Randomly frozen atoms in a harmonic two-leg ladder: the zero-point energy

Atoms of mass 1 on the infinite two-leg ladder have one displacement x each. A site has 2 leg bonds and 1 rung bond. A bond costs ½K(x_i − x_j)², with K = 1 (leg) and 3 (rung). Independently, with probability 1/4, each atom is frozen in place.
Bound the quantum ground-state energy per atom, e, with ħ = 1.

Bounds and ranges, including those in percent, are rounded outwards (lower ends down, upper ends up). Gaps and other percentages come from the printed bounds.

Let ξ = 1 or 0 be the factor on an atom's inverse mass, so that ξ_k = ⟨ξᵏ⟩ = 3/4 for every k ≥ 1. With D the force-constant matrix in mass-weighted coordinates, e = ½ tr √D per atom. This is 1.022575 to 1.022633 if every ξ = 1, and 0 if every ξ = 0. It is jointly concave in the ξ's and, as a trace norm, jointly convex in their square roots. By Jensen's inequality, the uniform crystal with ξ = 3/4 gives e ≤ 0.886, and that with ξ = 9/16 = ⟨√ξ⟩² gives e ≥ 0.766. The latter is also the energy of two pure domains, up to rounding.

At most μ₀ = 3/4 mode per atom can have ω > 0. The moments μ_k = tr Dᵏ per atom are sums over closed walks on the atoms. Staying has the weight 5/m, and stepping along a bond −K/m. Using one atom j times brings a factor ξ_j:
μ₁ = 5ξ₁ = 15/4
μ₂ = 25ξ₂ + 11ξ₁² = 399/16
μ₃ = 125ξ₃ + 165ξ₁ξ₂ = 2985/16
μ₄ = 625ξ₄ + 1100ξ₁ξ₃ + 633ξ₂² + 76ξ₁²ξ₂ + 36ξ₁⁴ = 95169/64
μ₅ = 3125ξ₅ + 6875ξ₁ξ₄ + 8950ξ₂ξ₃ + 950ξ₁²ξ₃ + 950ξ₁ξ₂² + 900ξ₁³ξ₂ = 789225/64

Now 2e sums ω over the modes, and μ_k sums ω²ᵏ. By Hölder's inequality, e ≤ ½√(μ₀μ₁) ≤ 0.8386 and e ≥ ½√(μ₁³/μ₂) ≥ 0.7270. Polynomials that are nonnegative for ω ≥ 0 and have no odd power beyond ω, summed over the modes, do better:
(ω − 1.5)²(ω − 3)²(ω² + 9ω + 24.75) = ω⁶ − 27ω⁴ + 379.6875ω² − 820.125ω + 501.1875 ≥ 0, so 1640.25e ≤ 501.1875μ₀ + 379.6875μ₁ − 27μ₂ + μ₃, or e ≤ 0.8005.
ω(ω − 2)²(ω − 3)²(31ω³ + 310ω² + 1111ω + 1500) = 31ω⁸ − 842ω⁶ + 8623ω⁴ − 50004ω² + 54000ω ≥ 0, so 108000e ≥ 50004μ₁ − 8623μ₂ + 842μ₃ − 31μ₄, or e ≥ 0.7728.

Such polynomials with n double roots need the moments up to μ_2n, and the best roots are Gauss nodes. The moments are exact, from an expansion in the fluctuations of ξ with the listed number of terms.
n | μ_2n/μ_(2n−1) | terms | e ≥ | e ≤ | gap/upper bound | seconds from n − 1 to n
2 | 7.97 | 117 | 0.7740 | 0.7996 | 3.2% | 0.002
3 | 8.52 | 451 | 0.7854 | 0.7945 | 1.1% | 0.003
4 | 8.81 | 1550 | 0.7891 | 0.7933 | 0.53% | 0.005
5 | 9.00 | 4970 | 0.79073 | 0.79280 | 0.26% | 0.01
6 | 9.13 | 15224 | 0.79150 | 0.79264 | 0.14% | 0.03
8 | 9.29 | 131974 | 0.79211 | 0.79252 | 0.052% | 0.4
10 | 9.40 | 1073386 | 0.792326 | 0.792481 | 0.020% | 4
11 | 9.44 | 3015342 | 0.792373 | 0.792475 | 0.013% | 10
In all, 0.792373 ≤ e ≤ 0.792475.

The random mixture lies 3.31% to 3.34% above two pure domains. At other probabilities, with n = 10:
probability | μ₁ | μ₂ | e ≥ | e ≤ | excess over domains
0.1 | 4.5 | 31.41 | 0.93401 | 0.93482 | 1.48% to 1.58%
0.5 | 2.5 | 15.25 | 0.540188 | 0.540197 | 5.646% to 5.655%
0.75 | 1.25 | 6.9375 | 0.275056 | 0.275057 | 7.587% to 7.594%
0.9 | 0.5 | 2.61 | 0.111107 | 0.111108 | 8.647% to 8.656%